Choosing N-representability conditions beyond P, Q and G: 4 electrons in 5 orbitals of the molecule NC1=NC1=CCl with its C4–C5 bond stretched to 2.75 Å

The molecule C₃H₃ClN₂ (SMILES NC1=NC1=CCl, with its heavy atoms numbered from the left), with its C4–C5 bond stretched from 1.31 to 2.75 Å. It lies in the xy plane. Bond lengths in Å: C2–N3 1.30; N3–C4 1.43; C2–C4 1.40. We keep 4 electrons in 5 localized RHF/6-31G* orbitals, and freeze the other 48. Filled in the mean field: 1 = πz(C2–N3–C4), 2 = sp(C4). Empty: 3 = p(C5), 4 = πz*(N3–C4), 5 = πz*(C2–N3).

H = Σ h_pq E_pq + ½ Σ (pq|rs)(E_pq E_rs − δ_qr E_ps), where E_pq = a_p†a_q + b_p†b_q, and a and b annihilate up and down electrons. Our bounds are for this finite model, defined by these rounded integrals, with h_pq = h_qp, (pq|rs) = (qp|rs) = (rs|pq) and all others zero. All energies are in millihartree.
h11 = −1655, h22 = −1763, h33 = −676, h44 = −1471, h55 = −1066, h14 = 130, h15 = 46, h23 = −150, h45 = 49
(11|11) = 480, (11|22) = 319, (11|33) = 159, (11|44) = 414, (11|55) = 447, (22|22) = 613, (22|33) = 283, (22|44) = 494, (22|55) = 259, (33|33) = 596, (33|44) = 212, (33|55) = 141, (44|44) = 533, (44|55) = 348, (55|55) = 508
(12|12) = 12, (13|13) = 1, (14|14) = 86, (15|15) = 106, (23|23) = 33, (24|24) = 74, (25|25) = 1, (34|34) = 4, (45|45) = 40
(11|14) = 44, (11|15) = −32, (11|23) = 37, (11|45) = −30, (22|14) = −101, (22|15) = −8, (22|23) = 78, (22|45) = 15, (33|14) = −30, (33|15) = −2, (33|23) = −58, (33|45) = 4, (44|14) = −69, (44|15) = −26, (44|23) = 68, (44|45) = −4, (55|14) = 69, (55|15) = 29, (55|23) = 27
(12|13) = 2, (12|24) = −28, (12|25) = −2, (12|34) = −6, (12|35) = −1, (13|24) = −5, (13|34) = −1, (14|15) = −25, (14|23) = −18, (14|45) = −29, (15|23) = −1, (15|45) = 59, (23|45) = 3, (24|25) = 6, (24|34) = 16, (24|35) = 2, (25|34) = 1

How cheaply can we bound the energy E of the lowest singlet to within 0.3? The variational 2-RDM (two-electron reduced density matrix) lower bound, or bootstrap, is a semidefinite program. Its unknowns are the one- and two-body moments (expectation values), and it minimizes ⟨H⟩ under conditions that the true state meets. The moments that it finds, the minimizer, need not be those of any state. They can be taken real, and averaged over spin rotations and the changes of orbitals' signs that leave H unchanged. We start with the sum rules ⟨N⟩ = 4, ⟨E_pq N⟩ = 4⟨E_pq⟩ and ⟨S²⟩ = 0, and with ⟨O†O⟩ ≥ 0 for every O that removes two electrons (the P condition), adds two (Q) or moves one (G). At each step we try further conditions, going on to larger ones, up to a limit, if none gains much. We shortlist them by their results, and from that list keep the cheapest that meets the target, or else the cheapest that gains at least two thirds as much as the best.

For orbital 1, say, α1 = a1†a1, β1 = b1†b1, α1′ = 1 − α1, n1 = E11, m1 = 2 − n1, S1 is its spin, and z1, s1 and d1 project on zero, single and double occupation. A configuration lists the number of electrons in each orbital. The upper bound comes from a truncated configuration-interaction (CI) trial state, here CI in the configurations 22000, 02002, 20020, 02020, 02011, 11110, 20200, 00022, 21100, 10012, 20011 and 01120, at −4521.103. Its main configurations, with their weights rounded down, are 22000 96.6%, 02002 1.1%, 20020 0.92%, 02020 0.68%, 02011 0.36%, 11110 0.13%. We build several such states with the help of full CI, which is affordable here, and pick one with a small error. Full CI also guides the search, by showing how much is left to gain. Numbers are computed in floating point unless they are called proved. Proved bounds are rounded outwards. Unproved energies and gains can be off by 1 in their last digit, as we round them so that they add up. Working uses the printed numbers, an expectation value given without working uses the unrounded moments, and a 0 may be a small number rounded.

Step 1. P, Q and G give −4522.825, which leaves a gap of 1.722. We show a few of the moments, rounded, in units of 10⁻⁵. We mostly pick ones that differ a lot from the trial state's, or that a test below depends on.
moment | meaning | trial state | minimizer
d4 | πz*(N3–C4) doubly occupied | 1624 | 1835
z1 | πz(C2–N3–C4) empty | 2200 | 2341
m1m2 | holes in πz(C2–N3–C4) times holes in sp(C4) | 219 | 2077
m2n5 | holes in sp(C4) times electrons in πz*(C2–N3) | 98 | 1615
S1·S3 | spin correlation of πz(C2–N3–C4) and p(C5) | 34 | 30
S3·S4 | spin correlation of p(C5) and πz*(N3–C4) | −59 | −66
E41 | an electron from πz(C2–N3–C4) to πz*(N3–C4) | −33 | −482
Against the trial state, the minimizer changes the terms of H that move no electrons by +3.18. Among the others, it saves most on moving an electron from πz(C2–N3–C4) to πz*(N3–C4) (−1.15), then a pair from πz(C2–N3–C4) to πz*(N3–C4) (−1.13), then a pair from πz(C2–N3–C4) to πz*(C2–N3) (−0.91).
With K = n3 + n4 + n5 electrons excited, ⟨K(K − 1)⟩/⟨K⟩ would be 1 for double excitations alone. It is 1.02 in the trial state and 1.51 in the minimizer, whose excitations come in larger bunches.

Erdahl's T1 condition is ⟨O†O + OO†⟩ ≥ 0 for any sum O of products of three annihilators. The three-body terms cancel. T2 is like T1, but for products of a creator followed by two annihilators. The negative eigenvalues of the whole T1 matrix, over spin orbitals, add up to −3550 in those units, with most weight on products of the orbitals 124 (13%), 114 (12%), 224 (12%) and 144 (11%). Those of T2 add up to −23101, led by 4†25 (6%), 5†24 (6%), 2†15 (6%) and 1†24 (6%).

To find the numbered tests, we scan thousands of simple inequalities at the minimizer, and pick a few that it breaks, favouring short ones with a large estimated gain.

(1) This tests the amplitude for moving an electron from πz*(N3–C4) to πz*(C2–N3) with the T2 operators u = b1†a1a5, v = b4†a1a4 and w = b4†a1a5, writing (u,v) for ⟨u†v + vu†⟩.
(u,u) = ⟨α1β1′α5 + α1′β1α5′⟩ = ⟨α1′ − α1′β1′ − α1′α5 + β1′α5⟩ = 2352 − 2341 − 1476 + 1464 = −1, which is already impossible
(v,v) = ⟨α1α4β4′ + α1′α4′β4⟩ = ⟨α4 − α1′α4 + α1′β4 − α4β4⟩ = 1964 − 1286 + 1284 − 1835 = 127
(w,w) = ⟨α1β4′α5 + α1′β4α5′⟩ = ⟨α5 + α1′β4 − α1′α5 − β4α5⟩ = 1498 + 1284 − 1476 − 538 = 768
(u,v) = ⟨−a5†b4†b1a4⟩ = −17
(u,w) = ⟨b4†b1α1′ − b4†b1α5⟩ = 67 − (−83) = 150
(v,w) = ⟨a5†a4 − a5†a4α1′ − a5†a4β4⟩ = −654 − (−710) − (−324) = 380
For O = 2u + 2v − w, (O,O) = 4(−1) + 4(127) + 768 + 8(−17) − 4(150) − 4(380) = −984, which is impossible. The trial state gives 289.

(2) X = α3 + α4 + α5 − β4 takes integer values, so X(X − 1) ≥ 0.
⟨½X(X − 1)⟩ = ⟨β4 + α3α4 − α3β4 + α3α5 − α4β4 + α4α5 − β4α5⟩ = 1964 + 94 − 138 + 3 − 1835 + 414 − 538 = −36, which is impossible. The trial state gives 34. Mixing in 36/70 ≈ 51% of the trial state would repair it, so alone it can close at most that much of the gap.

(3) The spin of p(C5) can couple to πz(C2–N3–C4) only while that holds one electron, and S1·S3 is −¾ in a singlet and ¼ in a triplet. So S1·S3 ≤ ¼ s1.
⟨¼ s1 − S1·S3⟩ = ¼(23) − 30 = −24.25, which is impossible. The trial state gives 3.

T2′ extends T2 by letting each of its two squares add its own single annihilators, on any of the same orbitals, to O. Three sets in braces give the orbitals for each of O's three factors. Doublet or quartet limits O to that spin. We can ask that a few orbitals have a positive reduced density matrix, with only the electron numbers and spins that the other orbitals can complete. Its higher moments are new unknowns, shared with any other condition on those orbitals.
A condition's cost is its number of Lagrange multipliers: one for an equation or inequality, and r(r + 1)/2 for each spin block with r rows, which makes 1000 for P, Q and G. Its least eigenvalue is that of its matrix at the current minimizer, in the moments' units, with a row for each distinct product of operators. Its gain is the rise in the bound when we add it and solve again. A density matrix has a row for each allowed state. Higher moments are chosen to make the least eigenvalue as large as possible, even where kept conditions share them.
To search for good orbitals for a type of condition, we estimate the gains of many choices, solve with up to three of the most promising, and list the best. Other candidates may just take the orbitals of a numbered test. In all we solve with 10 conditions, and list 8.
condition | cost | least eigenvalue | gain
(2) alone | 1 | – | 0.059
(3) for every choice of orbitals | 20 | – | 0.009
T2′ on {1,4}†{1}{4} | 39 | −8.6 | 0.004
T2 on {1,4}†{1}{4,5} | 46 | −116 | 0.245
quartet T1 | 55 | 0 | 0.000
(1) for every choice of orbitals | 60 | – | 0.213
density matrix of {3,4,5} | 91 | −5.9 | 0.215
T1 on {4,5}{1,2,4}{1,2,5} | 181 | −412 | 0.906
We keep T1 on {4,5}{1,2,4}{1,2,5}, and the gap falls to 0.816.

Step 2.
moment | meaning | trial state | minimizer
z1 | πz(C2–N3–C4) empty | 2200 | 2292
m1m2 | holes in πz(C2–N3–C4) times holes in sp(C4) | 219 | 729
m2n5 | holes in sp(C4) times electrons in πz*(C2–N3) | 98 | 454
S1·S3 | spin correlation of πz(C2–N3–C4) and p(C5) | 34 | 45
E32² | a pair from sp(C4) to p(C5) | −4184 | −5906
⟨K(K − 1)⟩/⟨K⟩ is 1.18, against 1.02 in the trial state.

The negative eigenvalues of T1 add up to −1295, led by 145 (12%), 124 (12%), 244 (10%) and 234 (9%). Those of T2 add up to −7736, led by 1†12 (6%), 1†14 (6%), 1†24 (6%) and 5†24 (5%).

(4) W = S1·S4 − S1·S3 vanishes unless πz(C2–N3–C4) has an unpaired electron. If only orbital 4 has one too, W ≥ −¾, and if only 3 has, W ≥ −¼. If both have, W is 0 in the quartet and ±½√3 in the doublets. So, rounding down, W ≥ −⅞ s1.
⟨⅞ s1 + S1·S4 − S1·S3⟩ = ⅞(43) + (−38) − 45 ≈ −45, which is impossible. The trial state gives 9.5.

(5) This tests the amplitude for moving an electron from πz(C2–N3–C4) to πz*(N3–C4) with the T2 operators u = b1†a1a4 and v = b2†a1a2.
(u,u) = ⟨α1β1′α4 + α1′β1α4′⟩ = ⟨α1′ − α1′β1′ − α1′α4 + β1′α4⟩ = 2313 − 2292 − 1034 + 1009 = −4, which is already impossible
(v,v) = ⟨α1α2β2′ + α1′α2′β2⟩ = ⟨β2′ + α1′α2′ − α1′β2′ − α2′β2′⟩ = 1200 + 171 − 193 − 1120 = 58
(u,v) = ⟨−a4†b2†b1a2⟩ = −44
For O = 2u + v, (O,O) = 4(−4) + 58 + 4(−44) = −134, which is impossible. The trial state gives 58. So alone it can close at most 134/192 ≈ 70% of the gap.

Braces limit O to some orbitals.
We solve with 12 conditions, and list 8.
condition | cost | least eigenvalue | gain
(5) alone | 1 | – | 0.040
quartet T1 on {1,2,3,4} | 10 | 1.7 | 0.000
T2′ on {1}†{1}{3} | 22 | −44 | 0.010
T2 on {1,2}†{1}{2,4} | 46 | −27 | 0.040
T2 on {1,4}†{1}{4,5} | 46 | −13 | 0.005
density matrix of {1,3,4} | 91 | −5.5 | 0.065
T2 on {1}†{2,3}{1,4,5} | 99 | −93 | 0.095
T1 on {1,5}{2,3}{1,4,5} | 157 | −79 | 0.180
The last addition has cut the gain of T2 on {1,4}†{1}{4,5} from 0.245 to 0.005. We keep T1 on {1,5}{2,3}{1,4,5}, and the gap falls to 0.636.

Step 3. The unit is now 10⁻⁴.
moment | meaning | trial state | minimizer
n3 | electrons in p(C5) | 25 | 37
z1 | πz(C2–N3–C4) empty | 220 | 227
m1m2 | holes in πz(C2–N3–C4) times holes in sp(C4) | 22 | 56
E41² | a pair from πz(C2–N3–C4) to πz*(N3–C4) | −1624 | −1683
E41m2 | an electron from πz(C2–N3–C4) to πz*(N3–C4), times holes in sp(C4) | −5 | −22

The negative eigenvalues of T1 add up to −72, led by 244 (17%), 224 (14%), 145 (11%) and 234 (9%). Those of T2 add up to −472, led by 4†13 (7%), 1†24 (7%), 1†12 (5%) and 4†23 (5%).

(6) This tests the spins and occupations of πz(C2–N3–C4), sp(C4) and πz*(N3–C4) with the T2 operators u = b1†a1a4, v = b2†a1a2 and w = b2†a2a4.
(u,u) = ⟨α1β1′α4 + α1′β1α4′⟩ = ⟨α1′ − α1′β1′ − α1′α4 + β1′α4⟩ = 232 − 227 − 102 + 97 = 0
(v,v) = ⟨α1α2β2′ + α1′α2′β2⟩ = ⟨β2′ + α1′α2′ − α1′β2′ − α2′β2′⟩ = 117 + 12 − 16 − 107 = 6
(w,w) = ⟨α2β2′α4 + α2′β2α4′⟩ = ⟨α2′ − α2′β2′ − α2′α4 + β2′α4⟩ = 117 − 107 − 103 + 105 = 12
(u,v) = ⟨−a4†b2†b1a2⟩ = −2
(u,w) = ⟨−a1†b2†b1a2⟩ = −4
(v,w) = ⟨a4†a1α2′ − a4†a1β2′⟩ = −4 − (−7) = 3
For O = 4u + v + w, (O,O) = 16(0) + 6 + 12 + 8(−2) + 8(−4) + 2(3) = −24, which is impossible. The trial state gives 2.1.

We solve with 22 conditions, and list 11.
condition | cost | least eigenvalue | gain
(6) with any coefficients | 6 | −1.5 | 0.018
T1 on {2}{1,3,4}{1,3,4} | 51 | −6.8 | 0.086
quartet T1 | 55 | 0 | 0.000
(6) for every choice of orbitals | 60 | – | 0.018
T2 on {1}†{2,3}{1,4,5} | 99 | −5.9 | 0.021
T2′ on {1}†{1,4}{2,3} | 146 | −6.0 | 0.019
T2 on {1,5}†{1,4}{2,3} | 172 | −6.3 | 0.023
T1 on {1,2,3,4} | 220 | −7.3 | 0.102
T2 on {1,3}†{2,4}{1,2,3,4} | 355 | −3.5 | 0.049
T1 on {1,2,4}{1,2,4}{2,3,4,5} | 379 | −4.6 | 0.114
T2′ on {1,5}†{1,4}{2,3} | 387 | −6.5 | 0.026
We keep T1 on {2}{1,3,4}{1,3,4}, and the gap falls to 0.550.

Step 4. The unit is now 10⁻⁵.
moment | meaning | trial state | minimizer
z1 | πz(C2–N3–C4) empty | 2200 | 2242
m1m2 | holes in πz(C2–N3–C4) times holes in sp(C4) | 219 | 531
m2n5 | holes in sp(C4) times electrons in πz*(C2–N3) | 98 | 361
E32² | a pair from sp(C4) to p(C5) | −4184 | −5119
E31E12 | electrons from πz(C2–N3–C4) to p(C5) and from sp(C4) to πz(C2–N3–C4) | −86 | 35
Against the trial state, the minimizer changes the terms of H that move no electrons by +1.37. Among the others, it saves most on moving a pair from sp(C4) to p(C5) (−0.31), then an electron from sp(C4) to p(C5) (−0.29), then two electrons from πz(C2–N3–C4) and sp(C4) to p(C5) and πz*(N3–C4) (−0.29).

The negative eigenvalues of T1 add up to −491, led by 145 (19%), 224 (18%), 114 (9%) and 234 (9%). Those of T2 add up to −3874, led by 4†24 (6%), 1†12 (6%), 1†14 (5%) and 5†24 (5%).

(7) This tests the spins and occupations of πz(C2–N3–C4), sp(C4) and p(C5) with the T2 operators u = b1†a1a2, v = b3†a2a3 and w = b1†a1a3.
(u,u) = ⟨α1β1′α2 + α1′β1α2′⟩ = ⟨β1′ − α1′β1′ + α1′α2′ − β1′α2′⟩ = 2304 − 2242 + 111 − 155 = 18
(v,v) = ⟨α2α3β3′ + α2′α3′β3⟩ = ⟨α3 − α2′α3 + α2′β3 − α3β3⟩ = 183 − 175 + 92 − 81 = 19
(w,w) = ⟨α1β1′α3 + α1′β1α3′⟩ = ⟨α1′ − α1′β1′ − α1′α3 + β1′α3⟩ = 2304 − 2242 − 58 + 95 = 99
(u,v) = ⟨a1†b3†b1a3⟩ = −38
(u,w) = ⟨−a3†a2α1′ + a3†a2β1′⟩ = −0 + (−17) = −17
(v,w) = ⟨−a1†b3†b1a2⟩ = −17
For O = 4u + 4v + w, (O,O) = 16(18) + 16(19) + 99 + 32(−38) + 8(−17) + 8(−17) = −797, which is impossible. The trial state gives 193. So alone it can close at most 797/990 ≈ 81% of the gap.

We solve with 19 conditions, and list 12.
condition | cost | least eigenvalue | gain
(7) alone | 1 | – | 0.016
quartet T1 | 55 | 0 | 0.000
T2 on {1,4,5}†{1}{2,3} | 99 | −50 | 0.022
density matrices of {1,2,3}, {1,3,4} and {2,4,5} | 273 | −5.3 | 0.097
T2′ on {1,3}†{1,3}{2,4} | 336 | −47 | 0.059
density matrices of {1,2,3}, {1,3,4}, {1,4,5} and {2,4,5} | 364 | −5.3 | 0.124
T1 on {1,2,4}{1,2,4}{2,3,4,5} | 379 | −36 | 0.072
T2 on {1,2,3} | 423 | −37 | 0.019
T1 on {1,5}{2,3,4,5}{2,3,4,5} | 451 | −38 | 0.077
density matrix of {1,2,3,4} | 475 | −5.8 | 0.318
all of T1 | 875 | −94 | 0.277
T2′ on {1,2,3}†{1,2}{2,3,4} | 981 | −62 | 0.100
We keep the density matrix of {1,2,3,4}, and the gap falls to 0.232.

These four additions cost 864, and meet the target. Leaving out each addition in turn would lose 0.049, 0.003, 0.000 and 0.318. So T1 on {4,5}{1,2,4}{1,2,5}, the costliest that the target can spare, could now be dropped, which would save 181 and leave a gap of 0.281. For comparison, P, Q and G would leave 0.273 with all of T1 at a cost of 875, or 0.167 with all of T2′ at a cost of 10455.

For the conditions that we kept, the Lagrange multipliers write H as a constant plus terms with nonnegative expectation values (a sum-of-squares certificate, too long to print). Rounding them and the trial state, checking in exact arithmetic and rounding the result outwards proves −4521.336 ≤ E ≤ −4521.103.
Evaluating the certificate in the trial state shows where the remaining gap is, rounded so as to add up: 0.037 in P, 0.007 in Q, 0.040 in G, 0.008 in T1 on {4,5}{1,2,4}{1,2,5}, 0.005 in T1 on {1,5}{2,3}{1,4,5} and 0.135 in the density matrix of {1,2,3,4}. The other condition has under 0.001. Full CI gives −4521.269, so 0.166 of the gap is the trial state's own error.